The ground-state spin of spins 1 on a truncated tetrahedron with capped hexagons

All 16 sites have spin s = 1. H = Σ J Sᵢ·Sⱼ over 42 bonds:
J = 1 on the path 1–2–…–16, 1–3, 1–5, 1–6, 1–13, 2–10, 2–12, 2–13, 3–5, 3–10, 4–8, 4–9, 4–10, 5–7, 5–8, 6–13, 6–14, 7–14, 7–15, 8–15, 9–11, 9–15, 10–12, 11–15, 11–16, 12–16, 13–16, 14–16
Without diagonalizing, which total spin from 0 to 16 has the least energy E(S)? M is the total Sᶻ.

Bounds are rounded outwards (lower ones down, upper ones up). Differences and the percentage come from the printed bounds.

Lieb–Mattis fails on the loop 1–2–3–1, with its 3 antiferromagnetic bonds. A best collinear state turns 2, 3, 4, 6, 8, 11, 12, 14 down and frustrates 14 bonds, for an energy −42 + 2×14 = −14 and |M| = 0. Others tie with it at |M| = 2. A matrix-product state certifies E(0) ≤ −24.19. Any sector with a lower bound above that is out.

Split H − 4.5M into solvable pieces and their symmetry images, whose minima add up to a lower bound. S(A) sums the spins on the sites A. M′ is a piece's own M:
  0.25 S(1,2,3)² − 1.5M′ is least at spin 2: 0.25×6 − 1.5×2 = −1.5; likewise S(4,8,9)², S(6,7,14)² and S(11,12,16)²
  0.25 S(1,2,13)² − 0.5M′ is least at spin 0: 0.25×0 − 0.5×0 = 0 [12 images]
  0.25 S(1,5,6)² − M′ is least at spin 1: 0.25×2 − 1×1 = −0.5 [12 images]
Bonds in several pieces get their full J: 2×0.5 = 1 on 1–2, 1–5, 1–6 (and bonds equivalent by symmetry). The pieces' fields total 1.5 + 2×1 + 2×0.5 = 4.5 on 1, 2, 3, 4, 6, 7, 8, 9, 11, 12, 14, 16; 3×1 + 3×0.5 = 4.5 on 5, 10, 13, 15. Subtract the squares' s(s+1) terms, 42. The sum is −4×1.5 − 12×0.5 − 42 = −54, so at M = S, E(S) ≥ −54 + 4.5S. That reaches −24.19 at S ≈ 6.62, and excludes S ≥ 7.

A moment bound minimizes ⟨H⟩ requiring only ⟨O†O⟩ ≥ 0 for spin polynomials O of a given degree (at degree 3, scalars and vectors on connected sites), and that S² acts as S(S+1) in the moments used. Optimality adds two facts about a sector's lowest state: ⟨[H, Sᵢ·Sⱼ×Sₖ]⟩ = 0, and ⟨[O, [H, O]]⟩ ≥ 0 for O = Σ c Sᵢ·Sⱼ. Certified bounds on E(S) (costs are for S = 0), with a dash where one wasn't run:
S | multiplets | degree 1 (9 moments, <0.1 s) ≥ | degree 2 (357, 0.5 s) ≥ | + optimality (357, 0.9 s) ≥ | + degree 3 (4041, 43 s) ≥ | trial ≤
0 | 227,475 | −33.334 | −25.989 | −25.909 | −25.209 | −24.190
1 | 625,992 | −33.584 | −25.662 | −25.583 | −24.928 | −23.676
2 | 877,320 | −33.239 | −24.909 | −24.812 | −24.171 | –
3 | 945,504 | −32.467 | −23.706 | – | – | –
4 | 854,880 | −31.275 | −22.047 | – | – | –
5 | 669,240 | −29.666 | −19.922 | – | – | –
6 | 459,576 | −27.639 | −17.330 | – | – | –
The spins not listed are already excluded.

Degree 1 removes none; degree 2 removes S = 3 to 6; optimality removes none; degree 3 removes S = 2. E(0) is enclosed to 1.019 (4.2% of 24.19). The bounds don't decide between S = 0 and 1. The trial energy for S = 1 is 0.514 above that for 0, and E(1) is enclosed to 1.252.

Uncertified, symmetrized ⟨Sᵢ·Sⱼ⟩ at S = 0 in the last relaxation (trial state in brackets), for one bond of each symmetry class: −0.64 (−0.60) on 1–2, −0.53 (−0.50) on 1–5, −0.81 (−0.84) on 1–6.